Rydberg blockade on a 23-site patch of the square lattice, at detuning Δ = 3

23 atoms sit on a square grid of spacing 1 (dots are empty):
  .  1  2  3  4  5  .
  6  7  8  9 10 11 12
 13 14 15 16 17 18 19
  . 20 21  . 22 23  .
A radius of 1.6 blockades 64 pairs. No such pair may be doubly excited. In units of half the Rabi frequency, H = −Σ σˣᵢ − Δk on the allowed configurations, where k counts excited atoms and Δ = 3. Bound the lowest energy E₀.

Bounds, including those on Hψ/ψ, ⟨k⟩ and the cliques' levels, are rounded outwards (lower ones down, upper ones up) unless marked ≈. Widths come from the printed bounds.

Keeping the blockade only inside the cliques {1,2,7,8}, {3,4,9,10}, {5,11,12}, {6,13}, {14,15,20,21}, {16,17,22}, {18,19,23} enlarges the space, which can only lower the energy. Each clique is then a superatom whose drive grows as √size, with lowest level −(3 + √(9 + 4×4))/2 = −4, −(3 + √(9 + 4×3))/2 > −3.792 and −(3 + √(9 + 4×2))/2 > −3.562, so E₀ ≥ −3×4 − 3×3.792 − 3.562 = −26.938.

Off-diagonal elements are ≤ 0, so E₀ ≥ min Hψ/ψ for any ψ > 0 (Barta). The N(k) configurations with k excitations leave at most F(k) atoms free to be excited. Take ψ = 1.17ᵏ. Then Hψ/ψ (last column) is lowest for an excited set that leaves the most free:
k | N | such a set | its free atoms | F | −k/1.17 − 3k − 1.17F ≥
0 | 1 | {} | {1…23} | 23 | −26.91
1 | 23 | {1} | {3,4,5,9…23} | 18 | −24.92
2 | 189 | {1,13} | {3,4,5,9,10,11,12,15…19,21,22,23} | 15 | −25.26
3 | 694 | {1,13,21} | {3,4,5,9,10,11,12,17,18,19,22,23} | 12 | −25.61
4 | 1182 | {1,3,5,13} | {15…19,21,22,23} | 8 | −24.78
5 | 866 | {1,3,5,13,15} | {17,18,19,22,23} | 5 | −25.13
6 | 209 | {1,3,5,13,15,19} | {17,22} | 2 | −25.47
7 | 6 | {1,3,5,13,15,17,19} | {} | 0 | −26.99
So this ψ gives E₀ ≥ −26.99. From above, ψ = 11.4ᵏ weights the rows by N×129.96ᵏ, mostly k = 6 (21.0%) and k = 7 (78.3%). The unrounded weights give ⟨k⟩ ≥ 6.776, so E₀ ≤ −(3 + 2/11.4)⟨k⟩ ≤ −21.51.

Now let ψ be any function of k. Barta gives E₀ ≥ −25.58 if every ratio r(k) = ψ(k+1)/ψ(k) has F(k)r(k) ≤ 25.58 − 3k − k/r(k−1). Rounding each down:
  r(0) = 25.58/23 → 1.112
  r(1) = (25.58 − 3 − 1/1.112)/18 → 1.204
  r(2) = (25.58 − 6 − 2/1.204)/15 → 1.194
  r(3) = (25.58 − 9 − 3/1.194)/12 → 1.172
  r(4) = (25.58 − 12 − 4/1.172)/8 → 1.27
  r(5) = (25.58 − 15 − 5/1.27)/5 → 1.328
  r(6) = (25.58 − 18 − 6/1.328)/2 → 1.53
and finally 25.58 − 21 − 7/1.53 ≈ 0.0048 ≥ 0. This is a tridiagonal eigenproblem with squared off-diagonals (k+1)F(k) = 23, 36, 45, 48, 40, 30, 14. Rayleigh's upper bound replaces F(k) by its mean (k+1)N(k+1)/N(k), giving 23, 2²×189/23 ≈ 32.9, 3²×694/189 ≈ 33.0, 4²×1182/694 ≈ 27.3, 5²×866/1182 ≈ 18.3, 6²×209/866 ≈ 8.69, 7²×6/209 ≈ 1.41.

Or each excited atom brings its own factor:
atoms | neighbours | factor | true occupation ≈
1, 5 | 1: {2,6,7,8} | 1.66 | 0.91
6, 12 | 6: {1,7,13,14} | 1.42 | 0.001
13, 19 | 13: {6,7,14,20} | 1.62 | 0.91
20, 23 | 20: {13,14,15,21} | 1.42 | 0.001
21, 22 | 21: {14,15,16,20} | 1.21 | 0.53
2, 4 | 2: {1,3,7,8,9} | 1.36 | 0.001
3 | 3: {2,4,8,9,10} | 1.27 | 0.81
7, 11 | 7: {1,2,6,8,13,14,15} | 0.39 | 0.001
14, 18 | 14: {6,7,8,13,15,20,21} | 0.38 | 0.001
15, 17 | 15: {7,8,9,14,16,20,21} | 1.15 | 0.33
16 | 16: {8,9,10,15,17,21,22} | 1.47 | 0.001
8, 10 | 8: {1,2,3,7,9,14,15,16} | 0.41 | 0.001
9 | 9: {2,3,4,8,10,15,16,17} | 1.14 | 0.07
Of the 3170 configurations, none is worse than the first of these three:
  {3,7,11,16,20,23} excited, none free: −18 − 1/1.27 − 2/0.39 − 1/1.47 − 2/1.42 ≥ −26.005
  {3,5,7,16,18,20} excited, none free: −18 − 1/1.27 − 1/1.66 − 1/0.39 − 1/1.47 − 1/0.38 − 1/1.42 ≥ −25.970
  {1,5,9,13,19,21,22} excited, none free: −21 − 2/1.66 − 1/1.14 − 2/1.62 − 2/1.21 ≥ −25.970
So E₀ ≥ −26.005, against −26.99 with one factor.

Barta's and Rayleigh's bounds, each optimized separately, with parameters counted after symmetry and widths relative to the 2.7159 that driving provably gains below −21:
  ψ(k), from the two tridiagonal eigenvalues (7 parameters): [−25.5766, −21.8004], 139%
  a factor per excited atom (13 parameters): [−25.9591, −23.6966], 83%
  × a function of k (19 parameters, 0.1 s): [−24.6244, −23.6975], 34%
  × a factor per free atom (32 parameters, 0.5 s): [−23.8865, −23.7136], 6.4%
  × pair factors at distance 2 in the blockade graph (67 parameters, 3 s): [−23.7834, −23.7146], 2.5%
  eigenvector (all 3170 configurations): [−23.7160, −23.7159]

With 67 parameters, the ψ found by minimizing ⟨H⟩ has min Hψ/ψ ≈ −28.86, while Barta's best ψ has ⟨H⟩ ≈ −23.64.

Eigenvectors also give E₀ ≥ −22.167 at Δ = 2.75 and −25.2902 at 3.25. By concavity in Δ, the ground state's ⟨k⟩ lies between 4(23.7159 − 22.167) = 6.1956 and 4(25.2902 − 23.7159) = 6.2972. So a measurement finds one of the 6 maximum independent sets with probability ≥ ⟨k⟩ − 6 ≥ 0.1956 (numerically 0.46).